A ladder of bounds on the lowest ¹Σg⁺, ³Σu⁺ and ¹Σu⁺ levels of two electrons on three charges 3/2 (line, R = 1 bohr)

Two electrons move in the continuum around fixed point charges: X(1), X(2) and X(3) lie on a line in that order, with spacing R, where R = 1. In atomic units Ĥ = h₁ + h₂ + 1/r₁₂, with h = −∇²/2 − (3/2)/r_X(1) − (3/2)/r_X(2) − (3/2)/r_X(3). Energies omit the Coulomb energy among the centres, 2·(9/4)/1 + (9/4)/2 = 5.625. The point group is D∞h, of whose rotations about the z axis only multiples of 45° are used to sort the states. In each of the sectors ¹Σg⁺ (totally symmetric), ³Σu⁺ (transforming like z) and ¹Σu⁺, the levels are E₀ ≤ E₁ ≤ …, with each multiplet counted once. Enclose E₀.

Bounds are rounded outwards (lower ones and ρ down, upper ones up). Percentage gaps come from the printed numbers.

The simplest bound unites the centres. With the hydrogen-like g_A = −∇²/2 − 4.5/r_A, h = (1/3)g_X(1) + (1/3)g_X(2) + (1/3)g_X(3), so dropping the repulsion and filling each g's shells gives at least −20.25 for singlets (1s²) and −12.65625 for triplets (1s 2s). The states of h below −0.49 are counted by the eigenvalues above 1 of its Birman–Schwinger kernel. Expanding that in 1518 Sturmians, with a bound on the rest, shows that eigenvalue number 31 is at most 0.958, so there are only 30: 6×σg + 4×σu + 4×πu + 2×πg + 2×δg + δu + φu. Gaussian orbitals |i⟩ approximate those, and 3×σg + πg + δg + 2×σu + 2×πu more allow for correlation. Bounds on their residuals prove h ≥ Σ eᵢ|i⟩⟨i| − 0.49(1 − P), where P projects on all 43. These are the main ones used below, with their radius about the centre of charge, their mean inverse distance from each kind of centre (which shows where they sit) and their e:

orbital | √⟨r²⟩ | ⟨1/r_X(1)⟩ | ⟨1/r_X(2)⟩ | e
1σg | 0.907 | 1.08 | 1.71 | −4.055
1σu | 1.31 | 1.23 | 0.93 | −2.870
2σg | 1.91 | 0.77 | 0.99 | −1.741
3σg | 2.3 | 0.62 | 0.55 | −1.351
2σu | 3.1 | 0.47 | 0.43 | −1.136
3σu | 3.9 | 0.32 | 0.31 | −0.667
4σu | 5.6 | 0.26 | 0.25 | −0.628

¹Σg⁺ has 9·10/2 (σg⊗σg) + 6·7/2 (σu⊗σu) + 6·7/2 (πu⊗πu) + 3·4/2 (πg⊗πg) + 3·4/2 (δg⊗δg) + 1·2/2 (δu⊗δu) + 1·2/2 (φu⊗φu) = 101 configurations. ³Σu⁺ has 9·6 (σg⊗σu) + 6·3 (πu⊗πg) + 3·1 (δg⊗δu) = 75 configurations. ¹Σu⁺ has 9·6 (σg⊗σu) + 6·3 (πu⊗πg) + 3·1 (δg⊗δu) = 75 configurations. Without repulsion a configuration has its bare energy, the sum of its e. A state with an electron outside P is only known to lie above −4.055 − 0.49 = −4.545, a ceiling on every bound from these orbitals. Bazley's projection restores part of the repulsion: by Cauchy–Schwarz, 1/r₁₂ is at least the operator that is (Q r₁₂ Q)⁻¹ on a set Q of configurations and 0 elsewhere, so that replacement lowers every level.

Alone in Q, a configuration is lifted by 1/⟨r₁₂⟩, which is less than its true ⟨1/r₁₂⟩, while the others stay at their bare energies. The lowest few are:

sector | configuration | bare | ⟨r₁₂⟩ | bare + 1/⟨r₁₂⟩ | ⟨1/r₁₂⟩
¹Σg⁺ | (1σg)² | −4.055 − 4.055 = −8.110 | 1.163 | −7.25 | 1.14
¹Σg⁺ | 1σg 2σg | −4.055 − 1.741 = −5.796 | 1.863 | −5.26 | 0.842
¹Σg⁺ | (1σu)² | −2.870 − 2.870 = −5.740 | 1.660 | −5.14 | 0.879
¹Σg⁺ | 1σg 3σg | −4.055 − 1.351 = −5.406 | 2.269 | −4.97 | 0.570
³Σu⁺ | 1σg 1σu | −4.055 − 2.870 = −6.925 | 1.737 | −6.35 | 0.663
³Σu⁺ | 1σg 2σu | −4.055 − 1.136 = −5.191 | 3.014 | −4.86 | 0.395
³Σu⁺ | 1σg 3σu | −4.055 − 0.667 = −4.722 | 3.791 | −4.46 | 0.308
³Σu⁺ | 1σg 4σu | −4.055 − 0.628 = −4.683 | 5.327 | −4.50 | 0.235
¹Σu⁺ | 1σg 1σu | −4.055 − 2.870 = −6.925 | 1.187 | −6.08 | 1.11
¹Σu⁺ | 1σg 2σu | −4.055 − 1.136 = −5.191 | 2.997 | −4.86 | 0.443
¹Σu⁺ | 1σg 3σu | −4.055 − 0.667 = −4.722 | 3.790 | −4.46 | 0.311
¹Σu⁺ | 1σg 4σu | −4.055 − 0.628 = −4.683 | 5.322 | −4.50 | 0.252

With Q made of all configurations of the lowest orbitals (26 s in all), each sector's first two levels are bounded as follows:

orbitals | size of Q in ¹Σg⁺ | E₀ ≥ | E₁ ≥ | size of Q in ³Σu⁺ | E₀ ≥ | E₁ ≥ | size of Q in ¹Σu⁺ | E₀ ≥ | E₁ ≥
1 | 1 | −7.251 | −5.796 | 0 | −6.925 | −5.191 | 0 | −6.925 | −5.191
2 | 2 | −7.226 | −5.796 | 1 | −6.350 | −5.191 | 1 | −6.083 | −5.191
4 | 3 | −7.219 | −5.796 | 1 | −6.350 | −5.191 | 1 | −6.083 | −5.191
5 | 5 | −7.189 | −5.406 | 2 | −6.326 | −5.191 | 2 | −6.079 | −5.191
8 | 9 | −7.187 | −5.252 | 4 | −6.324 | −5.191 | 4 | −6.062 | −5.191
13 | 14 | −7.181 | −5.242 | 8 | −6.318 | −4.853 | 8 | −6.045 | −4.838
18 | 29 | −7.175 | −5.229 | 18 | −6.315 | −4.849 | 18 | −6.041 | −4.834
30 | 49 | −7.170 | −5.222 | 34 | −6.312 | −4.842 | 34 | −6.034 | −4.826
36 | 67 | −7.160 | −5.208 | 50 | −6.301 | −4.830 | 50 | −5.988 | −4.807
43 | 101 | −7.118 | −5.167 | 75 | −6.292 | −4.828 | 75 | −5.964 | −4.803

For a normalized ψ of K symmetrized correlated Gaussians, λ = ⟨Ĥ⟩ is an upper bound and r = (Ĥ − λ)ψ is the residual. If λ < ρ ≤ E₁, then (Ĥ − E₀)(Ĥ − ρ) ≥ 0, which gives Temple's E₀ ≥ λ − ‖r‖²/(ρ − λ). Even with half its kinetic energy, h is certified to stay above −5.5. So with T the electrons' kinetic energy and any s > 0, Ĥ + c ≥ (T + s)/2 for c = 11 + s/2. Dividing the product by Ĥ + c discounts the residual's short wavelengths, and gives the weighted bound E₀ ≥ λ − μ(ρ + c)/(ρ − λ) for a certified μ ≥ 2⟨r|(T + s)⁻¹|r⟩. Both norms are rounded up far enough to cover the rounding of λ.

¹Σg⁺ has ρ = −5.167, s = 2 and c = 12:

K | λ | ‖r‖² | μ | Temple's bound | weighted bound | seconds
4 | −7.030 | 3.84 | 0.0977 | −9.10 | −7.389 | 0.2
8 | −7.061 | 2.61 | 0.0294 | −8.44 | −7.168 | 0.4
16 | −7.0716 | 1.47 | 0.00668 | −7.844 | −7.0956 | 1
32 | −7.07396 | 0.552 | 0.000791 | −7.364 | −7.07680 | 2.2
64 | −7.074229 | 0.230 | 6.76×10⁻⁵ | −7.195 | −7.074472 | 6.0
128 | −7.0742514 | 0.0780 | 4.57×10⁻⁶ | −7.1152 | −7.0742678 | 18
256 | −7.07425279 | 0.0377 | 6.30×10⁻⁷ | −7.0941 | −7.07425505 | 67

In the last row ρ − λ = 1.90725279, so the weighted bound subtracts 6.30×10⁻⁷·6.833/1.90725279 ≤ 0.00000226.

³Σu⁺ has ρ = −4.828, s = 2 and c = 12:

K | λ | ‖r‖² | μ | Temple's bound | weighted bound | seconds
4 | −6.242 | 3.54 | 0.0835 | −8.75 | −6.666 | 0.1
8 | −6.271 | 2.41 | 0.0259 | −7.95 | −6.400 | 0.4
16 | −6.2810 | 1.20 | 0.00532 | −7.107 | −6.3073 | 0.8
32 | −6.28290 | 0.612 | 0.000658 | −6.704 | −6.28615 | 1.8
64 | −6.283146 | 0.167 | 4.61×10⁻⁵ | −6.398 | −6.283374 | 5.2
128 | −6.2831618 | 0.0894 | 4.52×10⁻⁶ | −6.3446 | −6.2831841 | 18
256 | −6.28316317 | 0.0375 | 6.56×10⁻⁷ | −6.3090 | −6.28316641 | 65

In the last row ρ − λ = 1.45516317, so the weighted bound subtracts 6.56×10⁻⁷·7.172/1.45516317 ≤ 0.00000324.

¹Σu⁺ has ρ = −4.803, s = 2 and c = 12:

K | λ | ‖r‖² | μ | Temple's bound | weighted bound | seconds
4 | −5.852 | 3.86 | 0.126 | −9.54 | −6.717 | 0.2
8 | −5.896 | 2.90 | 0.0437 | −8.55 | −6.184 | 0.4
16 | −5.9121 | 1.51 | 0.00881 | −7.28 | −5.9693 | 0.7
32 | −5.91544 | 0.695 | 0.00122 | −6.541 | −5.92334 | 1.8
64 | −5.915881 | 0.245 | 0.000106 | −6.137 | −5.916567 | 5.3
128 | −5.9159179 | 0.103 | 8.40×10⁻⁶ | −6.0085 | −5.9159723 | 17
256 | −5.91592053 | 0.0362 | 1.23×10⁻⁶ | −5.9485 | −5.91592849 | 60

In the last row ρ − λ = 1.11292053, so the weighted bound subtracts 1.23×10⁻⁶·7.197/1.11292053 ≤ 0.00000796.

Here are the lower bounds together. In brackets is each one's gap to the best upper bound, relative to the ionization energy (the ion's ground energy, from a separate trial function, less this level's upper bound: −4.053 + 7.074 = 3.021 for ¹Σg⁺, −4.053 + 6.283 = 2.230 for ³Σu⁺, −4.053 + 5.915 = 1.862 for ¹Σu⁺).

method | ¹Σg⁺ | ³Σu⁺ | ¹Σu⁺
united centres | −20.25 (436%) | −12.657 (286%) | −20.25 (770%)
bare | −8.110 (34%) | −6.925 (29%) | −6.925 (54%)
Bazley, one configuration | −7.251 (5.9%) | −6.350 (3.0%) | −6.083 (9.0%)
Bazley, 43 orbitals | −7.118 (1.4%) | −6.292 (0.40%) | −5.964 (2.6%)
Temple | −7.0941 (0.66%) | −6.3090 (1.2%) | −5.9485 (1.7%)
weighted | −7.07425505 (0.000075%) | −6.28316641 (0.00015%) | −5.91592849 (0.00043%)
E₀ ∈ | [−7.07425505, −7.07425279] | [−6.28316641, −6.28316317] | [−5.91592849, −5.91592053]

³Σu⁺ − ¹Σg⁺ is in [0.79108638, 0.79109188], and the first row whose bound on ³Σu⁺ proves that order is "bare". ¹Σu⁺ − ¹Σg⁺ is in [1.15832430, 1.15833452], and the first row whose bound on ¹Σu⁺ proves that order is "bare". Adding 5.625 for the centres puts ¹Σg⁺ above −1.450, at least 0.800 above separated centres with one 1s electron on a charge 3/2 and one 1s electron on another charge 3/2 (−9/8 − 9/8 = −2.25). Adding 5.625 for the centres puts ³Σu⁺ above −0.659, at least 1.591 above separated centres with one 1s electron on a charge 3/2 and one 1s electron on another charge 3/2. The lowest triplet is ³Σu⁺, as the same methods give ³Πu ≥ −5.320, ³Σg⁺ ≥ −5.245, ³Πg ≥ −4.774 and at least −4.687 in every other sector. The last trial functions have these means, which are not bounds (Σ runs over the electrons, and equivalent centres are averaged):

state | kinetic energy | r₁₂ | 1/r₁₂ | Σ1/r_X(1) | Σ1/r_X(2)
¹Σg⁺ | 3.077 | 1.37 | 0.937 | 2.147 | 3.099
³Σu⁺ | 3.689 | 1.85 | 0.617 | 2.280 | 2.500
¹Σu⁺ | 3.448 | 1.42 | 0.908 | 2.133 | 2.583